Bose–Hubbard model on the comb at filling 1/2

Each site of the infinite comb (a backbone of A sites, each with one B site hanging from it) holds any number of bosons, n = b†b. An A site (1/2 of all) has 2 backbone bonds and 1 tooth bond, and a B site has 1 tooth bond.
H = −Σ_backbone K_ij − 3 Σ_tooth K_ij + Σ u_i, with K_ij = b_i†b_j + h.c. and u = (3/2)n(n − 1).
Bound e, the lowest energy per site at mean density ⟨n⟩ = 1/2.

Bounds and percentage ranges are rounded outwards (lower ends down, upper ends up). Gaps and other percentages come from the printed numbers.

Anderson's bound writes H as a sum of overlapping cluster Hamiltonians h, each at least its lowest level. A chemical potential handles the density: replacing u by v = u + 3.7n shifts e by 1.85. Each h conserves N = Σ n, so small N can be diagonalized (levels at or near the minimum are rounded down, to certified floors). For the tail of large N, h is bounded by a sum of one-site floors, since ±K_ij ≤ n_i + n_j.
A backbone bond has h = −K₁₂ + 0.2(v₁ + v₂). On |1, 1⟩, |2, 0⟩ (symmetrized) it is [1.48, −2; −2, 2.08]. For N = 0…2 the lowest levels are 0, −0.2601, −0.242. For whole n the floor is 0.3n² − 0.56n ≥ 0.3n − 0.56 on each end, so h ≥ 0.3N − 1.12, which is at least −0.22 from N = 3 on.
A tooth bond, from A to B, has h = −3K₁₂ + 0.6v₁ + v₂. On |0, 2⟩, |1, 1⟩, |2, 0⟩ it is [10.4, −3√2, 0; −3√2, 5.92, −3√2; 0, −3√2, 6.24]. For N = 0…2 the lowest levels are 0, −0.13, 0.765. For whole n the floor is 0.9n² − 1.68n ≥ 0.7n − 1.48 on A and 1.5n² − 0.8n ≥ 0.7n on B, so h ≥ 0.7N − 1.48, which is at least −0.08 from N = 2 on.
So e ≥ −1.85 + 1/2 × (−0.2601) + 1/2 × (−0.13) ≥ −2.046.

For the star of bonds around an A site, let h be 0.75u + 2.56n at the centre, plus the mean of 0.25u + 0.51n − K over its 2 backbone neighbours, plus u + 3.07n − 3K for its tooth neighbour. For N = 0…7 the lowest levels are 0, −0.549, −0.7343, −0.7351, −0.564, −0.225, 0.28, 0.95. For whole n the floor is 1.125n² − 2.565n ≥ 0.6n − 2.04 on the centre, 0.1875n² − 0.4325n ≥ 0.6n − 1.41 on each of 2 tips and 1.5n² − 1.43n ≥ 0.6n − 0.53 on one tip, so h ≥ 0.6N − 5.39, which is at least −0.59 from N = 8 on. The stars add up to H with u replaced by u + 3.07n, so e ≥ −1.535 + 1/2 × (−0.7351) ≥ −1.903.

Trial states bound e from above. The best Gutzwiller product of one-site states that was found has probabilities P(0), P(1), … ≈ 0.494, 0.407, 0.091, 0.008, <0.001, … with |⟨b⟩| = 0.77 on A, and 0.654, 0.308, 0.036, 0.002, <0.001, … with |⟨b⟩| = 0.61 on B. From its unrounded amplitudes, on-site energy 0.239 and hopping −2.01 give e ≤ −1.771. Products of clusters of 2 sites, holding all the tooth bonds, give −1.815. Matrix-product states of bond dimension 2, 4, 8 and 12 give −1.838, −1.846, −1.846 and −1.846.

In the table, a cluster's bonds first have equal weights within a class, each with its share of its ends. Then each u, n and bond gets its own weight. The chemical potential is optimized for every entry. Sectors up to the listed N (lower for a row's smaller clusters) are certified one by one, on symmetric states, which hold the lowest level by Perron–Frobenius. A double star is a bond and every bond that touches it. A ball of radius 2 has the sites within two steps of one, and their bonds. Gaps from the reweighted bounds to −1.846 are relative to T = 2.01, the size of the hopping energy in the matrix-product state.
clusters | sites | N ≤ | states in the largest sector | e ≥ (equal) | e ≥ (reweighted) | gap | seconds
bonds | 2, 2 | 24 | 25 | −2.043 | −2.013 | 8.3% | 0.4
stars | 4 | 8 | 95 | −1.905 | −1.903 | 2.8% | 0.2
sections 2 sites long | 4 | 6 | 44 | −1.922 | −1.922 | 3.8% | 0.09
sections 3 sites long | 6 | 9 | 1036 | −1.888 | −1.883 | 1.8% | 0.5
double stars | 6, 4 | 13 | 4284 | −1.891 | −1.877 | 1.5% | 3
sections 4 sites long | 8 | 14 | 58200 | −1.875 | −1.868 | 1.1% | 15
balls of radius 2 | 8, 4 | 17 | 173547 | −1.883 | −1.866 | 1.0% | 98

Once averaged over the lattice's symmetries, a state has the same ⟨n⟩, ⟨u⟩ and ⟨K⟩ throughout each class, and reweighting exploits that. The optimum of the equally weighted balls of radius 2 has these uncertified averages (leaving out a cluster whose bonds' best weights are nearly 0, where any missing share lies):
part | averages | its best share of the class's u or K
α: 1 A site of degree 3 | ⟨n⟩ = 0.61, ⟨u⟩ = 0.21 | 0.44
β: 2 A sites of degree 3 | ⟨n⟩ = 0.62, ⟨u⟩ = 0.22 | 0.51
γ: 1 B site of degree 1 | ⟨n⟩ = 0.39, ⟨u⟩ = 0.06 | 0.47
δ: 2 A sites of degree 1 | ⟨n⟩ = 0.61, ⟨u⟩ = 0.23 | 0.04
ε: 2 B sites of degree 1 | ⟨n⟩ = 0.40, ⟨u⟩ = 0.07 | 0.53
2 backbone bonds α–β | ⟨K⟩ = 1.07 | 0.79
1 tooth bond α–γ | ⟨K⟩ = 0.97 | 0.45
2 backbone bonds β–δ | ⟨K⟩ = 1.18 | 0.20
2 tooth bonds β–ε | ⟨K⟩ = 0.99 | 0.54
After reweighting, ⟨u⟩ = 0.23 on A sites, ⟨u⟩ = 0.07 on B sites, ⟨K⟩ = 1.13 on backbone bonds and ⟨K⟩ = 0.97 on tooth bonds. Leaving the weights of n, of u or of the bonds unoptimized gives −1.879, −1.877 or −1.882. With all weights free, also making equivalent sites agree on every P(n) up to n = 4 gives −1.865. Thus −1.865 ≤ e ≤ −1.846, and the Gutzwiller bound is too high by 3.7% to 4.7% of T.

With the hopping scaled by s, using reweighted double stars:
s | e ≥ | Gutzwiller e ≤ | its largest |⟨b⟩|
1/4 | −0.419 | −0.338 | 0.67
1/2 | −0.885 | −0.788 | 0.73
3/4 | −1.375 | −1.272 | 0.76
5/4 | −2.384 | −2.276 | 0.78
3/2 | −2.895 | −2.785 | 0.78
2 | −3.922 | −3.811 | 0.79
As e is concave in s, the true hopping energy at s = 1 is at least (−3.922 + 1.846)/1 = −2.076 and at most (−1.846 + 0.885)/0.5 = −1.922.